Barta's bound for the XXZ model on a 12-site fragment of the kagome lattice

For 12 spins 1/2, H = Σ (−SᵢˣSⱼˣ − SᵢʸSⱼʸ + 2 SᵢᶻSⱼᶻ) over 16 bonds: 1–3, 1–4, 2–5, 2–6, 3–4, 4–5, 4–7, 5–6, 5–7, 7–8, 7–9, 8–9, 9–10, 9–11, 10–11, 11–12. Bound the lowest energy E with total Sᶻ = 0, and the step from E to the lowest energy with Sᶻ = 1.

Bounds are rounded outwards (lower ones down, upper ones up) unless marked “about”, and the stars' minima are rounded down. Errors and the step's range come from the printed bounds.

Every exchange element is −1/2, though the graph has odd loops, so E ≥ min Hψ/ψ for any ψ > 0 on the 924 configurations with 6 spins down. If a counts antiparallel bonds, ψ = 1 has Hψ/ψ = 8 − 1.5a. As a is at most 11 and averages 16×2×6×6/(12×11) = 96/11, −8.5 ≤ E ≤ −5.090.

Take ψ = tᵃ with t = 1.45. Exchanging an antiparallel bond's spins adds −½t^(the change in a) to the diagonal energy. The worst configuration at each a:
a | configurations | down spins of the worst | Hψ/ψ
11 | 198 | {1,2,4,7,9,11} | −3 − ½(9 + t⁻¹ + t⁻²) ≥ −8.083
10 | 152 | {1,2,4,7,9,10} | −2 − ½(2t + 7 + t⁻²) ≥ −7.188
9 | 184 | {1,2,3,8,9,11} | −1 − ½(5t² + 3 + t⁻¹) ≥ −8.102
8 | 164 | {1,2,3,8,9,10} | −½(5t² + 2t + 1) ≥ −7.207
7 | 102 | {1,2,3,9,10,11} | 1 − ½(t⁴ + 5t² + 1) ≥ −6.967
6 | 86 | {1,4,7,8,9,10} | 2 − ½(t⁴ + t³ + t² + t + 2) ≥ −4.511
5 | 20 | {1,3,4,9,10,11} | 3 − ½(t⁴ + 4t²) ≥ −3.416
4 | 16 | {1,3,4,7,8,9} | 4 − ½(2t⁴ + t³ + t²) ≥ −2.997
2 | 2 | {1…6} | 6 − ½(2t⁴) ≥ 1.579
So E ≥ −8.102. Raising t worsens the row a = 9, and lowering it a = 11. Numerically, those values of a hold 8.5% and 81% of the true state's weight.

For comparison, a star of d bonds with Sᶻ = m has its lowest level at −Δ/4 − ½√((d+1)²/4 + (Δ² − 1)m²) if |m| ≤ (d − 1)/2, where Δ = 2 is the zz coupling. Its polarized states, at Δd/4, lie higher. H is half the sum of the stars of 1, 2, 3 and 4 bonds around every site, with the minima −0.5 − 2/4, −0.5 − ½√(1.5² + 3×0.5²), −0.5 − ½√(2² + 3×1²) and −0.5 − ½√(2.5² + 3×1.5²), so E ≥ ½(−1 − 6×1.367 − 1.823 − 4×2.303) = −10.1185.

The eigenvector certifies −7.32419 ≤ E ≤ −7.32418. Barta's and Rayleigh's bounds, each optimized, with parameters counted after symmetry and errors relative to that upper end:
  tᵃ (1 parameter): −8.085 (10%) and −7.084 (3.3%)
  a factor per bond (11 parameters): −7.527 (2.8%) and −7.260 (0.88%)
  + pairs at distance 2 (21 parameters): −7.410 (1.2%) and −7.312 (0.17%)
  + all pairs (24 parameters): −7.398 (1.0%) and −7.3225 (0.023%)
Rayleigh's best t is about 1.780, and at its unrounded value Barta's bound is about −12.4.

With 5 spins down, such functions give [−7.204, −7.0925]. So by them alone the step lies between −7.204 + 7.3225 = 0.1185 and −7.0925 + 7.398 = 0.3055. That sector's eigenvector certifies [−7.09570, −7.09569], and the two eigenvectors narrow the difference to [0.22848, 0.2285].